The scattering length of the potential e^(−r) + r²e^(−4r) in the s wave, bounded by its Born series

In the continuum in three dimensions, H = −∇² + g v(r) (ħ = 1, mass ½), with v(r) = e^(−r) + r²e^(−4r). At zero energy and ℓ = 0 the radial function R approaches 1 − a/r. How tightly do N Born terms confine a at g = −0.84 and g = 4, and what changes with v multiplied by e^(−r)?

Bounds are rounded outwards (lower ones down, upper ones up), as is the limit on the eigenvalues x, but coefficients in formulas go to the nearest. Percentages, except shares of μ, come from the printed numbers.

Expand r R = Σ(−g)ⁿfₙ from the free solution f₀ = r. Later orders are bounded and solve −fₙ₊₁″ = v fₙ with fₙ₊₁(0) = 0. Then a = m₀g − m₁g² + m₂g³ − …, with mₙ = fₙ₊₁(∞).

v f₀ = r e^(−r) + r³e^(−4r)
f₁ = 259/128 − (2 + r)e^(−r) − (3/128 + 9r/128 + 3r²/32 + r³/16)e^(−4r)
m₀ = 259/128 ≈ 2.023438
m₁ ≈ 1.290389, m₂ ≈ 0.8987310, m₃ ≈ 0.6338774, m₄ ≈ 0.4480514, m₅ ≈ 0.3168289, m₆ ≈ 0.2240549

These are moments of a positive measure μ on the eigenvalues x of the Birman–Schwinger kernel K = √v (−∇²)⁻¹ √v, and a = ∫ g dμ/(1 + gx). Here Tr K = 131/128 ≈ 1.0234 and Tr K² ≈ 0.52293, which exceeds each x², so 0 < x < 1/1.38. For g > −1.38, Jensen's inequality for dμ shows that (259g/128)/(1 + 0.637721g) is below a for repulsion and above it for attraction. For x dμ it gives a ≤ 259g/128 − 1.29039g²/(1 + 0.696481g). For (1 − 1.38x)dμ, whose mean is (m₁ − 1.38m₂)/(m₀ − 1.38m₁) ≈ 0.206593, it gives a ≥ 0.339488g/(1 + 0.206593g) + 1.68395g/(1 + 50g/69). With m₀m₂ − m₁² ≈ 0.15342, m₀m₃ − m₁m₂ ≈ 0.12290 and m₁m₃ − m₂² ≈ 0.010231, the two-point Gauss rule sharpens the first formula to (259g/128 + 0.330485g²)/(1 + 0.801050g + 0.0666861g²). Decimals are shown rounded, while these formulas, the Born sums and the bounds use unrounded ones. The tables use such rules for N moments, fixing nodes at the ends of the range as needed (Radau, Lobatto), and gaps are relative to a as found by direct integration.

At g = −0.84 the sector has no bound state, since 0.84 < 1.38:
N | Born sum | lower | upper | gap
1 | −1.700 | −4.35 | −1.69 | 68%
2 | −2.610 | −4.03 | −3.66 | 9.4%
3 | −3.143 | −3.960 | −3.893 | 1.7%
4 | −3.458 | −3.935 | −3.91931 | 0.40%
5 | −3.646 | −3.92091 | −3.919979 | 0.024%
6 | −3.757 | −3.920038 | −3.92000300 | 0.00089%
Direct integration (uncertified) gives −3.92000334, so the four-term sum misses by 12% and the Gauss rule by 0.018%.

At g = 4 the series diverges, its radius being below m₀/m₁ ≈ 1.568:
N | Born sum | lower | upper | gap
1 | 8.094 | 2.07 | 8.10 | 237%
2 | −12.55 | 2.27 | 2.80 | 21%
3 | 44.97 | 2.471 | 2.641 | 6.7%
4 | −117.3 | 2.5386 | 2.594 | 2.2%
5 | 341.5 | 2.5407 | 2.54603 | 0.21%
6 | −956.2 | 2.545082 | 2.54575 | 0.026%
7 | 2715 | 2.545095 | 2.5451311 | 0.0014%
Direct integration (uncertified) gives 2.5451277, so the upper bound has 88% of the slack at N = 4.

With v multiplied by e^(−r):
v f₀ = r e^(−2r) + r³e^(−5r)
f₁ = 3221/12500 − (1/4 + r/4)e^(−2r) − (24/3125 + 18r/625 + 6r²/125 + r³/25)e^(−5r)
m₀ = 3221/12500 = 0.25768
m₁ ≈ 0.04195260, m₂ ≈ 0.007448389, m₃ ≈ 0.001338537
Now Tr K = 649/2500 = 0.2596 and Tr K² ≈ 0.033891, so 0 < x < 1/5.4. For g > −5.4, 0.0444968g/(1 + 0.0556046g) + 0.213183g/(1 + 5g/27) ≤ a ≤ 3221g/12500 − 0.0419526g²/(1 + 0.177543g). At g = −0.84 that is −0.251270 ≤ a ≤ −0.251241, around the integrated −0.251252845, a gap of 0.012% instead of 1.7%. The Gauss rule (3221g/12500 + 0.0105200g²)/(1 + 0.203635g + 0.00424798g²) gives a ≤ −0.251252777. Numerically, the largest x is 1/5.551 instead of 1/1.414, and its share of μ 89% again.